Raising a lower bound for paired electrons, a few operators at a time: one B–H σ bond and two B–N π bonds of iminoborane with its B–N bond stretched to 1.75 Å

Iminoborane (BH₂N, SMILES B=N), with its B–N bond stretched from 1.24 to 1.75 Å. It lies along z. Bond lengths in Å: B–H3 1.14. We keep 6 electrons in 6 localized RHF/6-31G* orbitals, and freeze the other 8. Filled in the mean field: 1 = σ(B–H3), 2 = πx(B–N), 3 = πy(B–N). Empty: 4 = πx*(B–N), 5 = πy*(B–N), 6 = σ*(B–H3).

We keep only the states in which every orbital is empty or holds a pair (seniority zero), so that each orbital is a pseudospin. Let b_p remove the pair from orbital p, and n_p = b_p†b_p. Operators on different orbitals commute, b_p b_p = 0 and b_p b_p† = 1 − n_p. Then H = Σ ε_p n_p + Σ_(p<q) [V_pq n_p n_q + K_pq (b_p†b_q + b_q†b_p)], where ε is the energy of a pair, V the repulsion of two pairs and K the exchange integral. It is defined by these rounded values, in millihartree, and any others are zero.
ε1 = −3953, ε2 = −3895, ε3 = −3895, ε4 = −3463, ε5 = −3463, ε6 = −2198
V12 = 945, V13 = 945, V14 = 1462, V15 = 1462, V16 = 2185, V23 = 1792, V24 = 1284, V25 = 1390, V26 = 967, V34 = 1390, V35 = 1284, V36 = 967, V45 = 1544, V46 = 1462, V56 = 1462
K12 = 6, K13 = 6, K14 = 39, K15 = 39, K16 = 142, K23 = 22, K24 = 109, K25 = 10, K26 = 5, K34 = 10, K35 = 109, K36 = 5, K45 = 19, K46 = 28, K56 = 28

E₀ is the lowest energy of this H for 3 pairs. Leaving out states can only raise the energy, so a lower bound for this H is not one for the whole active space. ⟨H⟩ is linear in the moments, the expectation values of normal-ordered products. As H is real, we can take the state to be real, so that a product and its adjoint have the same moment. Minimizing ⟨H⟩ over all values of the moments that meet a chosen set of necessary conditions is a semidefinite program, and gives a lower bound (the moment or sum-of-squares hierarchy, or bootstrap).

The conditions that we impose are:
- Products of occupations have the moments of some probability distribution over determinants with 3 pairs. Any other moment has the box bounds ±0.5.
- The square O†O has ⟨O†O⟩ ≥ 0 for every real combination O of the operators in a chosen basis, so that their moment matrix ⟨A†B⟩ is positive semidefinite. The basis can hold products of b, b† and n on up to two orbitals. The matrix has a block for each change in the number of pairs: b (with nb), b† (with nb†), b†b (with 1, n and nn), bb and b†b†. A moment enters the program when it first appears in H or in a condition, so a larger basis can bring new unknowns. So we test a candidate on the known part of its matrix, leaving out the operators whose products with it are new moments.

This H is small enough to diagonalize, so we do that first. To make a trial state, we take the main kets of the exact lowest state, and optimize and round their amplitudes. This trial state, which we don't normalize, gives an upper bound. Its kets list the orbitals that hold a pair.
ψ = 500|1 2 3⟩ − 95|1 3 4⟩ − 95|1 2 5⟩ − 39|2 3 6⟩ − 14|2 3 4⟩ − 14|2 3 5⟩ + 12|1 4 5⟩ + 7|3 4 6⟩ + 7|2 5 6⟩ + 3|2 4 5⟩ + 3|3 4 5⟩
Its energy is U ≈ −8115.383, and its correlation energy, counted from its first ket, is 54. The orbitals hold 1.98, 1.93, 1.93, 0.07, 0.07 and 0.01 electrons, each rounded separately. By the gap we mean U minus the lower bound, and by a gain or loss a rise or fall of the lower bound. We also use E₀ to judge our progress and decide when to stop.

We start with an empty basis. The bound is then −8638.

At each step we look for single operators or small groups that would rule out the current minimizer, and shortlist them, mainly by cheap estimates that use ψ. We try each candidate by solving again, and keep the one that raises the bound most per operator. Those that we show or work through are picked afterwards: the winner, and a sample that favours large gains and violations. Choices are made before rounding, and ties or very near ties are broken arbitrarily. Gains, losses and computed bounds follow from the rounded gaps, so a very small gain or loss shows as zero. Moments, matrix entries, weights and other diagnostics are each rounded from unrounded values, so they can disagree in the last digits, or show as zero when small. Numbers are computed in floating point unless they are called proved. Proved bounds are rounded outwards, and the windows between them come from the printed numbers, as do percentages. By the minimizer we mean the optimal moments, taken near their analytic centre if they aren't unique.

In tables, O combines the new operators, and perhaps some already in the basis, so that its square has a negative average at the minimizer.

Steps 1 to 3, showing only what we keep:
step | gap | add | O | ⟨O†O⟩ | in ψ | gain
1 | 523 | n1, b1†b6 | b1†b6 + 0.4 n1 | −0.24 | 0.10 | 131
2 | 392 | n2, b2†b4 | b2†b4 + 0.4 n2 | −0.24 | 0.044 | 88
3 | 304 | n3, b3†b5 | b3†b5 + 0.4 n3 | −0.24 | 0.044 | 88

The dual solution is a certificate: it writes ⟨H⟩ as the bound plus nonnegative terms, such as weighted squares. A term's slack is its value in ψ, so the slacks add up to the gap and show where the bound, or ψ, falls short. In a tight certificate, an operator's square can therefore have a large weight only if the operator nearly annihilates ψ. A certificate's split into squares isn't unique, so squares that we quote in different places can come from different splits.

Step 4. The gap is 215.7. We try 20 candidates, and show 8.
Terms with most slack, taking at most one from each block: 78(0.5 + ⟨b1†b4⟩) has 37; 78(0.5 + ⟨b1†b5⟩) has 37.
The off-diagonal moments that lower the minimizer's energy most, relative to ψ, are ⟨b1†b4⟩ = −0.5 (−0.03 in ψ; coefficient 78 in ⟨H⟩, counting every term with this moment), ⟨b1†b5⟩ = −0.5 (−0.03 in ψ; coefficient 78 in ⟨H⟩) and ⟨b4†b6⟩ = −0.5 (0.00 in ψ; coefficient 56 in ⟨H⟩).
add | O | ⟨O†O⟩ | in ψ | gain
b1†b2 | b1†b2 + 0.4 n1 | −0.24 | 0.17 | 5.8
b1†b3 | b1†b3 + 0.4 n1 | −0.24 | 0.17 | 5.8
b1†b4 | b1†b4 + 0.4 n1 | −0.24 | 0.14 | 32.5
b1†b5 | b1†b5 + 0.4 n1 | −0.24 | 0.14 | 32.5
b2†b1 | b2†b1 + 0.8 n2 − 0.6 n1 | −0.72 | 0.10 | 5.9
b1, b4, b5 | b4 + b5 + 0.6 b1 | −1.8 | 0.36 | 65.1
b4, b5, b6 | b4 + b5 + b6 | −2.9 | 0.09 | 73.3
n5b6†, n6b5† | n5b6† + n6b5† | −1.0 | 0.04 | 27.1
We keep b1†b4. The new certificate has b1†b4 in the square of b1†b4 + 0.11 n1 + 0.08 b1†b6, with weight 371, and its cross terms with b1†b4 supply all of the coefficient 78 of ⟨b1†b4⟩ in ⟨H⟩.

Step 5. The gap is 183.2. We try 25 candidates, and show 8.
The minimizer has ⟨b1†b3⟩ = −0.5 (0.01 in ψ; coefficient 12 in ⟨H⟩), ⟨n1⟩ = 0.99, ⟨n3⟩ = 0.96 and ⟨n1n3⟩ = 0.95. For O = b3†b1 + 0.8 n3 − 0.6 n1,
⟨O†O⟩ = [⟨n1⟩ − ⟨n1n3⟩] + 0.64⟨n3⟩ + 0.36⟨n1⟩ + 1.6⟨b1†b3⟩ − 0.96⟨n1n3⟩ = 0.04 + 0.61 + 0.36 − 0.80 − 0.91 = −0.70, against 0.10 in ψ.
Adding b3†b1 would bring in the new moments ⟨n2b1†b3⟩, ⟨b1†b2†b3b4⟩ and ⟨n3b1†b5⟩, and constrain ⟨b1†b5⟩ and ⟨b1†b3⟩, whose box-bound terms have slack 37 + 6 = 43. It gains 6.0.
Other candidates:
add | O | ⟨O†O⟩ | in ψ | gain
b1†b2 | b1†b2 + 0.4 n1 | −0.24 | 0.17 | 6.0
b1†b5 | b1†b5 + 0.4 n1 | −0.24 | 0.14 | 36.2
b2†b1 | b2†b1 + 0.8 n2 − 0.6 n1 | −0.73 | 0.10 | 6.1
b3†b6 | b3†b6 + 0.4 n3 | −0.25 | 0.15 | 5.0
b1, b5, b6 | b5 + 0.9 b6 + 0.4 b1 | −1.2 | 0.13 | 51.3
b4, b5, b6 | b4 + b5 + b6 | −2.9 | 0.09 | 72.7
n5b6†, n6b5† | n5b6† + n6b5† | −1.0 | 0.04 | 27.0
We keep b1†b5. The new certificate has b1†b5 in the square of b1†b5 + 0.08 n1 + 0.06 b1†b6 + 0.04 b1†b4, with weight 466, and its cross terms with b1†b5 supply all of the coefficient 78 of ⟨b1†b5⟩ in ⟨H⟩.

Step 6. The gap is 147.0. We try 31 candidates, and show 13.
(a) The minimizer has ⟨b1†b2⟩ = −0.5 (0.01 in ψ; coefficient 12 in ⟨H⟩), ⟨n1⟩ = 0.99, ⟨n2⟩ = 0.96 and ⟨n1n2⟩ = 0.96. For O = b1†b2 + 0.7 n1 − 0.5 n2,
⟨O†O⟩ = [⟨n2⟩ − ⟨n1n2⟩] + 0.49⟨n1⟩ + 0.25⟨n2⟩ + 1.4⟨b1†b2⟩ − 0.7⟨n1n2⟩ = 0.00 + 0.49 + 0.24 − 0.70 − 0.67 = −0.64, against 0.071 in ψ.
Adding b1†b2 would bring in 4 new moments, and constrain ⟨b2†b5⟩, ⟨b1†b2⟩ and ⟨b2†b6⟩, whose box-bound terms have slack 10 + 6 + 5 = 21. It gains 6.0.
(b) The minimizer has ⟨n1b4†b6⟩ = −0.5 (0.00 in ψ; coefficient 0 in ⟨H⟩), ⟨n6⟩ = 0.01 and ⟨n4n6⟩ = 0.01. For O = b4†b6 + 0.4 n1,
⟨O†O⟩ = [⟨n6⟩ − ⟨n4n6⟩] + 0.16⟨n1⟩ + 0.8⟨n1b4†b6⟩ = 0.00 + 0.16 − 0.40 = −0.24, against 0.16 in ψ.
Adding b4†b6 would bring in 5 new moments, and constrain ⟨n1b4†b6⟩, whose box-bound term has slack 28. It gains 27.1.
(c) The minimizer has ⟨n1b4†b5⟩ = −0.5 (0.00 in ψ; coefficient 0 in ⟨H⟩), ⟨n1b5†b6⟩ = −0.5 (0.00 in ψ; coefficient 0 in ⟨H⟩), ⟨n1n4⟩ = 0.03, ⟨n1n5⟩ = 0.03 and ⟨n1n6⟩ = 0. For O = n1b4 + n1b5 + n1b6,
⟨O†O⟩ = ⟨n1n4⟩ + ⟨n1n5⟩ + ⟨n1n6⟩ + 2⟨n1b4†b5⟩ + 2⟨n1b4†b6⟩ + 2⟨n1b5†b6⟩ = 0.03 + 0.03 + 0.00 − 1.00 − 1.00 − 1.00 = −2.94, against 0.07 in ψ.
Adding n1b4, n1b5 and n1b6 would constrain ⟨n1b4†b6⟩, ⟨n1b5†b6⟩ and ⟨n1b4†b5⟩, whose box-bound terms have slack 28 + 28 + 19 = 75. They gain 73.8.
Gains from other candidates: b1†b3 → 6.0; b2†b6 → 4.6; b3†b1 → 6.1; b3†b6 → 4.6; b5†b6 → 27.1; b6†b4 → 26.0; b6†b5 → 26.0; b4, n1b5 and n1b6 → 73.7; n1b4 and n1b6 → 28.0; b1b4, b1b5 and b1b6 → 73.8.
We keep b4†b6.

Step 7. The gap is 119.9. We try 31 candidates.
Terms with most slack: 56(0.5 + ⟨n1b5†b6⟩) has 28; 44(0.5 + ⟨b2†b3⟩) has 22; 38(0.5 + ⟨n1b4†b5⟩) has 19.
Off the diagonal, the energy is lowered most by ⟨b5†b6⟩ = −0.49 (0.00 in ψ; coefficient 56 in ⟨H⟩), ⟨b2†b3⟩ = −0.5 (0.00 in ψ; coefficient 44 in ⟨H⟩), ⟨b4†b5⟩ = −0.49 (0.00 in ψ; coefficient 38 in ⟨H⟩) and ⟨b2†b5⟩ = −0.5 (0.00 in ψ; coefficient 20 in ⟨H⟩).
As a check, we then solve for each operator not yet in block b†b, with these gains: the constant → 0.2; b1†b2 → 6.2; b1†b3 → 6.0; b2†b1 → 7.5; b2†b3 → 19.9; b2†b5 → 9.4; b2†b6 → 5.3; b3†b1 → 6.1; b3†b2 → 20.0; b3†b4 → 9.3; b3†b6 → 4.5; b4†b1 → 0.2; b4†b2 → 0.6; b4†b3 → 0.0; n4 → 0.1; b4†b5 → 16.9; b5†b1 → 0.2; b5†b2 → 0.0; b5†b3 → 0.2; b5†b4 → 17.4; n5 → 0.1; b5†b6 → 27.3; b6†b1 → 0.1; b6†b2 → 0.0; b6†b3 → 0.0; b6†b4 → 0.3; b6†b5 → 26.2; n6 → 0.3; n1n2 → 0.2; n1n3 → 0.0; n1n4 → 0.3; n1n5 → 0.1; n1n6 → 0.7; n2n3 → 0.1; n2n4 → 0.2; n2n5 → 0.1; n2n6 → 0.1; n3n4 → 0.2; n3n5 → 0.0; n3n6 → 0.0; n4n5 → 0.0; n4n6 → 0.0; n5n6 → 0.1.
The best of these is also the best of our candidates. We keep b5†b6. The new certificate has b5†b6 in the square of b1†b5 + 0.83 b3†b5 + 0.82 b5†b6 + 0.24 n1, with weight 141.

Step 8. The gap is 92.6. We try 31 candidates, and show 7.
The minimizer has ⟨b2†b6⟩ = −0.5 (0.00 in ψ; coefficient 10 in ⟨H⟩), ⟨n2⟩ = 0.96, ⟨n6⟩ = 0.01 and ⟨n2n6⟩ = 0.01. For O = b2†b6 + 0.4 n2,
⟨O†O⟩ = [⟨n6⟩ − ⟨n2n6⟩] + 0.16⟨n2⟩ + 0.8⟨b2†b6⟩ = 0.00 + 0.15 − 0.40 = −0.25, against 0.15 in ψ.
Adding b2†b6 would bring in 8 new moments, and constrain ⟨b2†b6⟩, whose box-bound term has slack 5. It gains 5.1.
Other candidates:
add | O | ⟨O†O⟩ | in ψ | gain
b1†b2 | b1†b2 + 0.7 n1 − 0.5 n2 | −0.64 | 0.071 | 6.1
b1†b3 | b1†b3 + 0.7 n1 − 0.5 n3 | −0.64 | 0.071 | 6.1
b2†b3 | b2†b3 + 0.8 n2 − 0.5 n3 | −0.65 | 0.15 | 20.0
b3†b2 | b3†b2 + 0.8 n3 − 0.5 n2 | −0.65 | 0.15 | 20.0
b3†b6 | b3†b6 + 0.4 n3 | −0.24 | 0.15 | 5.1
n2b3†, n3b2† | n2b3† + n3b2† | −0.93 | 0.067 | 20.4
We keep b2†b3.

Step 9. The gap is 72.6. We try 31 candidates, and show 10.
Terms with most slack: 38(0.5 + ⟨n1b4†b5⟩) has 19; 20(0.5 + ⟨b2†b5⟩) has 10; 20(0.5 + ⟨n2b3†b4⟩) has 10.
Off the diagonal, the energy is lowered most by ⟨b4†b5⟩ = −0.49 (0.00 in ψ; coefficient 38 in ⟨H⟩), ⟨b2†b5⟩ = −0.5 (0.00 in ψ; coefficient 20 in ⟨H⟩), ⟨b3†b4⟩ = −0.49 (0.00 in ψ; coefficient 20 in ⟨H⟩) and ⟨b1†b6⟩ = −0.107 (−0.077 in ψ; coefficient 284 in ⟨H⟩).
The minimizer has ⟨b1†b2⟩ = −0.5 (0.01 in ψ; coefficient 12 in ⟨H⟩), ⟨n1⟩ = 0.99, ⟨n2⟩ = 0.96, ⟨n4⟩ = 0.04, ⟨n1n4⟩ = 0.04, ⟨n2n4⟩ = 0 and ⟨n4b1†b2⟩ = 0.02. For O = b1†b4† + b2†b4†,
⟨O†O⟩ = [1 − ⟨n1⟩ − ⟨n4⟩ + ⟨n1n4⟩] + [1 − ⟨n2⟩ − ⟨n4⟩ + ⟨n2n4⟩] + 2[⟨b1†b2⟩ − ⟨n4b1†b2⟩] = 0.01 + 0.00 − 1.04 = −1.03, against 0.01 in ψ.
Adding b1†b4† and b2†b4† would constrain ⟨b1†b2⟩, whose box-bound term has slack 6. They gain 6.1.
Other candidates:
add | O | ⟨O†O⟩ | in ψ | gain
b1†b2 | b1†b2 + 0.4 n1 | −0.24 | 0.17 | 6.0
b1†b3 | b1†b3 + 0.4 n1 | −0.24 | 0.17 | 6.0
b2†b1 | b2†b1 + 0.8 n2 − 0.6 n1 | −0.71 | 0.10 | 8.0
b2†b5 | b2†b5 + 0.4 n2 | −0.25 | 0.15 | 9.9
b3†b6 | b3†b6 + 0.4 n3 | −0.24 | 0.15 | 5.2
b4†b5 | b4†b5 + 0.4 n1 | −0.20 | 0.19 | 18.1
b5†b4 | b5†b4 + 0.4 n1 | −0.20 | 0.19 | 16.5
n1b4, n1b5 | n1b4 + n1b5 | −0.93 | 0.068 | 17.6
b1b4, b1b5 | b1b4 + b1b5 | −0.93 | 0.068 | 17.6
We keep b4†b5.

Step 10. The gap is 54.5. We try 30 candidates, and show 11.
Terms with most slack: 20(0.5 + ⟨b2†b5⟩) has 10; 14(0.5 + ⟨b3†b4⟩) has 7; 12(0.5 + ⟨b1†b2⟩) has 6.
(a) The minimizer has ⟨b3†b4⟩ = −0.5 (0.00 in ψ; coefficient 20 in ⟨H⟩), ⟨n3⟩ = 0.96, ⟨n4⟩ = 0.04 and ⟨n3n4⟩ = 0.04. For O = b3†b4 + 0.4 n3,
⟨O†O⟩ = [⟨n4⟩ − ⟨n3n4⟩] + 0.16⟨n3⟩ + 0.8⟨b3†b4⟩ = 0.00 + 0.15 − 0.40 = −0.25, against 0.15 in ψ.
Adding b3†b4 would bring in 5 new moments, and constrain ⟨b3†b4⟩ and ⟨n2b3†b4⟩, whose box-bound terms have slack 7 + 3 = 10. It gains 11.1.
(b) The minimizer has ⟨b1†b2⟩ = −0.5 (0.01 in ψ; coefficient 12 in ⟨H⟩), ⟨n1⟩ = 0.99, ⟨n2⟩ = 0.96 and ⟨n1n2⟩ = 0.96. For O = b1†b2 + 0.4 n1,
⟨O†O⟩ = [⟨n2⟩ − ⟨n1n2⟩] + 0.16⟨n1⟩ + 0.8⟨b1†b2⟩ = 0.00 + 0.16 − 0.40 = −0.24, against 0.17 in ψ.
Adding b1†b2 would bring in 7 new moments, and constrain ⟨b2†b5⟩, ⟨b1†b2⟩ and ⟨b2†b6⟩, whose box-bound terms have slack 10 + 6 + 5 = 21. It gains 6.5.
(c) The minimizer has ⟨b2†b5⟩ = −0.5 (0.00 in ψ; coefficient 20 in ⟨H⟩), ⟨n5⟩ = 0.04 and ⟨n2n5⟩ = 0.04. For O = b2†b5 + 0.4 n2,
⟨O†O⟩ = [⟨n5⟩ − ⟨n2n5⟩] + 0.16⟨n2⟩ + 0.8⟨b2†b5⟩ = 0.00 + 0.15 − 0.40 = −0.25, against 0.15 in ψ.
Adding b2†b5 would bring in 7 new moments, and constrain ⟨b2†b5⟩, whose box-bound term has slack 10. It gains 10.5.
Gains from other candidates: b1†b3 → 6.2; b2†b1 → 8.4; b4†b3 → 10.5; n4 → 1.4; n2n5 → 0.6; b2†, b5† and n2b1† → 12.2; n1b2† and n2b1† → 5.9; b1†b5† and b3†b5† → 6.2.
We keep b3†b4.

Step 11. The gap is 43.4. We try 30 candidates, and show 9.
(a) The minimizer has ⟨b1†b2⟩ = −0.5 (0.01 in ψ; coefficient 12 in ⟨H⟩), ⟨n1⟩ = 0.99, ⟨n2⟩ = 0.96 and ⟨n1n2⟩ = 0.96. For O = b2†b1 + 0.8 n2 − 0.6 n1,
⟨O†O⟩ = [⟨n1⟩ − ⟨n1n2⟩] + 0.64⟨n2⟩ + 0.36⟨n1⟩ + 1.6⟨b1†b2⟩ − 0.96⟨n1n2⟩ = 0.03 + 0.61 + 0.36 − 0.80 − 0.92 = −0.72, against 0.10 in ψ.
Adding b2†b1 would bring in the new moments ⟨n2b1†b3⟩, ⟨n3b1†b2⟩ and ⟨b1†b5†b2b6⟩, and constrain ⟨b1†b2⟩ and ⟨b1†b3⟩, whose box-bound terms have slack 6.1 + 6.1 = 12.2. It gains 7.9.
(b) The minimizer has ⟨b2†b5⟩ = −0.5 (0.00 in ψ; coefficient 20 in ⟨H⟩), ⟨n5⟩ = 0.04 and ⟨n2n5⟩ = 0.04. For O = b2†b5 + 0.4 n2,
⟨O†O⟩ = [⟨n5⟩ − ⟨n2n5⟩] + 0.16⟨n2⟩ + 0.8⟨b2†b5⟩ = 0.00 + 0.15 − 0.40 = −0.25, against 0.15 in ψ.
Adding b2†b5 would bring in 8 new moments, and constrain ⟨b2†b5⟩, whose box-bound term has slack 10.0. It gains 10.1.
Gains from other candidates: b1†b2 → 5.9; b1†b3 → 6.7; b3†b1 → 8.0; n2n4 → 1.1; n1b3† and n3b1† → 5.8; b1†b4† and b2†b4† → 6.2; b1†b4† and b3†b4† → 5.8.
We keep b2†b5.

Step 12. The gap is 33.3. We try 31 candidates, and show 7.
Off the diagonal, the energy is lowered most by ⟨b1†b6⟩ = −0.100 (−0.077 in ψ; coefficient 284 in ⟨H⟩), ⟨b1†b2⟩ = −0.5 (0.01 in ψ; coefficient 12 in ⟨H⟩) and ⟨b1†b3⟩ = −0.5 (0.01 in ψ; coefficient 12 in ⟨H⟩).
add | O | ⟨O†O⟩ | in ψ | gain
b1†b2 | b1†b2 + 0.7 n1 − 0.5 n2 | −0.64 | 0.071 | 6.2
b1†b3 | b1†b3 + 0.7 n1 − 0.5 n3 | −0.64 | 0.071 | 6.2
b2†b1 | b2†b1 + 0.8 n2 − 0.6 n1 | −0.72 | 0.10 | 7.9
n2n4 | n2n4 + 0.5 b4†b5 | −0.017 | 0.010 | 1.0
b1†, n1b2†, n1b3† | b1† + 0.7 n1b2† + 0.7 n1b3† | −1.4 | 0.05 | 11.7
n1b2†, n2b1† | n1b2† + n2b1† | −1.0 | 0.05 | 5.8
b1†b5†, b3†b5† | b1†b5† + b3†b5† | −1.0 | 0.01 | 6.2
We keep b2†b1. The new certificate has b2†b1 in the square of b1†b4 + 0.91 b4†b6 − 0.49 b2†b1 + 0.23 b5†b6 + …, with weight 347.

Step 13. The gap is 25.35. We try 31 candidates, and show 7.
add | O | ⟨O†O⟩ | in ψ | gain
1 | b4†b6 + 0.6 n1 − 0.6 b2†b1 − 0.6 | −0.012 | 0.0050 | 2.52
b1†b3 | b1†b3 + 0.7 n2 − 0.5 n3 | −0.63 | 0.076 | 6.69
b2†b6 | b2†b6 + 0.4 n2 | −0.24 | 0.15 | 4.88
b3†b1 | b3†b1 + 0.8 n2 − 0.5 n1 | −0.67 | 0.14 | 9.14
b5†b3 | n1 − n3 + 0.9 b2†b3 − 0.6 b4†b5 + 0.2 b5†b3 | −0.032 | 0.012 | 1.45
n3b1†, n2b3† | n3b1† + n2b3† | −1.0 | 0.05 | 5.86
b1†b5†, b3†b5† | b1†b5† + b3†b5† | −1.0 | 0.01 | 6.00
We keep b3†b1.

Step 14. The gap is 16.21. We try 31 candidates, and show 9.
Terms with most slack: 10(0.5 + ⟨b2†b6⟩) has 5.0; 10(0.5 + ⟨b3†b6⟩) has 5.0; the square of b1†b4 + 0.9 b1†b5 + 0.75 b5†b6 + 0.37 b4†b5 + … with weight 196 has 3.2.
(a) The minimizer has ⟨b3†b6⟩ = −0.5 (0.00 in ψ; coefficient 10 in ⟨H⟩), ⟨n3⟩ = 0.96, ⟨n6⟩ = 0.01 and ⟨n3n6⟩ = 0.01. For O = b3†b6 + 0.4 n3,
⟨O†O⟩ = [⟨n6⟩ − ⟨n3n6⟩] + 0.16⟨n3⟩ + 0.8⟨b3†b6⟩ = 0.00 + 0.15 − 0.40 = −0.25, against 0.15 in ψ.
Adding b3†b6 would bring in 8 new moments, and constrain ⟨b3†b6⟩, whose box-bound term has slack 5.0. It gains 5.26.
(b) For O = n6b3† + 0.4 b6†,
⟨O†O⟩ = [⟨n6⟩ − ⟨n3n6⟩] + 0.16[1 − ⟨n6⟩] + 0.8⟨b3†b6⟩ = 0.00 + 0.16 − 0.40 = −0.24, against 0.16 in ψ.
Adding b6† and n6b3† would constrain ⟨b3†b6⟩, whose box-bound term has slack 5.0. They gain 4.80.
(c) The minimizer has ⟨b2†b6⟩ = −0.5 (0.00 in ψ; coefficient 10 in ⟨H⟩), ⟨n2⟩ = 0.96 and ⟨b2†b3⟩ = −0.01. For O = b6 + 0.4 b2 + 0.4 b3,
⟨O†O⟩ = ⟨n6⟩ + 0.16⟨n2⟩ + 0.16⟨n3⟩ + 0.8⟨b2†b6⟩ + 0.8⟨b3†b6⟩ + 0.32⟨b2†b3⟩ = 0.01 + 0.15 + 0.15 − 0.40 − 0.40 + 0.00 = −0.49, against 0.31 in ψ.
Adding b2, b3 and b6 would constrain ⟨b2†b6⟩ and ⟨b3†b6⟩, whose box-bound terms have slack 5.0 + 5.0 = 10.0. They gain 8.91.
Gains from other candidates: the constant → 1.13; b1†b3 → 0.20; b2†b6 → 5.00; b6†b3 and n6 → 4.43; n2b6† and n6b2† → 4.75; n3b6† and n6b3† → 4.81.
We keep b3†b6.

Step 15. The gap is 10.95. We try 30 candidates, and show 8.
Terms with most slack: 10(0.5 + ⟨b2†b6⟩) has 5.0; the square of b1†b4 + 0.85 b1†b5 + 0.71 b5†b6 + 0.34 b4†b5 + … with weight 212 has 2.9.
Off the diagonal, the energy is lowered most by ⟨b2†b6⟩ = −0.5 (0.00 in ψ; coefficient 10 in ⟨H⟩), ⟨b1†b5⟩ = −0.07 (−0.03 in ψ; coefficient 78 in ⟨H⟩), ⟨b1†b4⟩ = −0.07 (−0.03 in ψ; coefficient 78 in ⟨H⟩) and ⟨b3†b5⟩ = −0.190 (−0.181 in ψ; coefficient 218 in ⟨H⟩).
add | O | ⟨O†O⟩ | in ψ | gain
1 | b2†b3 − 0.9 n1 − 0.9 b4†b5 + 0.85 | −0.023 | 0.0078 | 1.18
b2†b6 | b2†b6 + 0.4 n2 | −0.25 | 0.15 | 5.21
b5†b1 | b3†b1 − 0.4 n1 + 0.4 n2 + 0.3 b2†b1 + 0.2 b5†b1 | −0.010 | 0.011 | 0.85
n2n4 | n2n4 + 0.7 b4†b5 − 0.5 b2†b3 | −0.032 | 0.0034 | 2.14
b2, b6 | b6 + 0.4 b2 | −0.24 | 0.16 | 4.21
b2†, n2b6†, n6b2† | n6b2† + 0.9 b2† + 0.7 n2b6† | −0.83 | 0.50 | 4.75
b6†, n6b2† | n6b2† + 0.4 b6† | −0.24 | 0.16 | 4.74
n2b6†, n6b2† | n6b2† + 0.4 n2b6† | −0.25 | 0.15 | 4.75
We keep b2†b6.

Steps 16 to 21, showing only what we keep:
step | gap | add | O | ⟨O†O⟩ | in ψ | gain
16 | 5.74 | n2n4 | n2n4 + 0.7 b4†b5 − 0.5 b2†b3 | −0.035 | 0.0034 | 2.33
17 | 3.41 | b1†b6†, b4†b6†, b5†b6† | b1†b6† + 0.06 b4†b6† + 0.06 b5†b6† | −0.0038 | 0.0020 | 1.49
18 | 1.918 | 1, b5†b3 | b2†b3 − n3 − 0.8 b4†b5 + 0.2 b5†b3 + 1 | −0.031 | 0.0021 | 0.976
19 | 0.942 | n2n5 | b2†b4 − 0.6 n2n5 + 0.2 n2 − 0.1 b5†b3 | −0.0011 | 0.00074 | 0.362
20 | 0.580 | b5†b1 | b3†b1 + n2n5 + 0.2 b5†b1 + 0.2 b5†b3 | −0.011 | 0.0019 | 0.274
21 | 0.306 | b4†b1 | b2†b1 + 0.7 b3†b1 + 0.2 b4†b1 + 0.15 b5†b1 | −0.0033 | 0.00067 | 0.157

With 27 operators added, the bound is −8115.532 and the gap is 0.149. We stop here to keep the program small.

Gains from completing one block: b†b → 0.103; b → 0.103; b† → 0.103; bb → 0.021; b†b† → 0.094.
Putting every allowed operator into the basis would leave a gap of 0.046.

To see which of the first 18 choices still matter, we take each out of the final basis in turn:
operators | gain when added | loss if removed now
n1, b1†b6 | 131 | 131.8
n2, b2†b4 | 88 | 95.3
n3, b3†b5 | 88 | 3.37
b1†b4 | 32.5 | 0.077
b1†b5 | 36.2 | 0.075
b4†b6 | 27.1 | 28.45
b5†b6 | 27.3 | 28.72
b2†b3 | 20.0 | 22.32
b4†b5 | 18.1 | 13.94
b3†b4 | 11.1 | 10.12
b2†b5 | 10.1 | 10.42
b2†b1 | 7.9 | 6.75
b3†b1 | 9.14 | 1.971
b3†b6 | 5.26 | 5.01
b2†b6 | 5.21 | 5.18
n2n4 | 2.33 | 1.062
b1†b6†, b4†b6†, b5†b6† | 1.49 | 0.347
1, b5†b3 | 0.976 | 1.095

The sum-of-squares certificate for the conditions that we chose, rounded to rational numbers and verified in exact arithmetic, proves E₀ ≥ −8115.532. These are some of its main squares:
weight | operator | slack
1487 | b1†b6 + 0.07 n1 + 0.07 b2†b4 − 0.04 b2†b1 + … | 0.009
904 | n3 + 0.4 n2n5 + 0.39 b3†b5 − 0.93 + … | 0.035
375 | b2†b4 + 0.19 b4†b6 + 0.19 n2 + 0.09 + … | 0.031
365 | b2†b6 + 0.07 b2†b1 + 0.06 b2†b5 + … | 0.002
203 | b4†b6 − 0.49 b2†b1 − 0.17 b2†b5 − 0.1 b3†b5 + … | 0.010
125 | b3†b5 − 0.62 n2n4 + 0.24 b3†b4 + 0.15 b3†b1 + … | 0.009
To see why b1†b6 and n1 go together, note that b1†b6|2 3 6⟩ = n1|1 2 3⟩. These kets have amplitudes −39 and 500 in ψ, so they cancel in b1†b6 + 0.078 n1. Its square averages to 0.000004 in ψ, against 0.0060 for b1†b6 alone.
Note that n3|1 2 3⟩ = |1 2 3⟩. So this ket of ψ is annihilated by n3 − 1. Its square averages to 0.034 in ψ, against 1.0 for n3 alone.
Note that b2†b4|1 3 4⟩ = n2|1 2 3⟩. These kets have amplitudes −95 and 500 in ψ, so they cancel in b2†b4 + 0.19 n2. Its square averages to 0.00017 in ψ, against 0.034 for b2†b4 alone.

With the trial state, we have proved −8115.532 ≤ E₀ ≤ −8115.382, a window of 0.150, or 0.28% of ψ's correlation energy. Our earlier diagonalization gave E₀ ≈ −8115.428, so the lower bound is off by 0.104 and the upper by 0.046.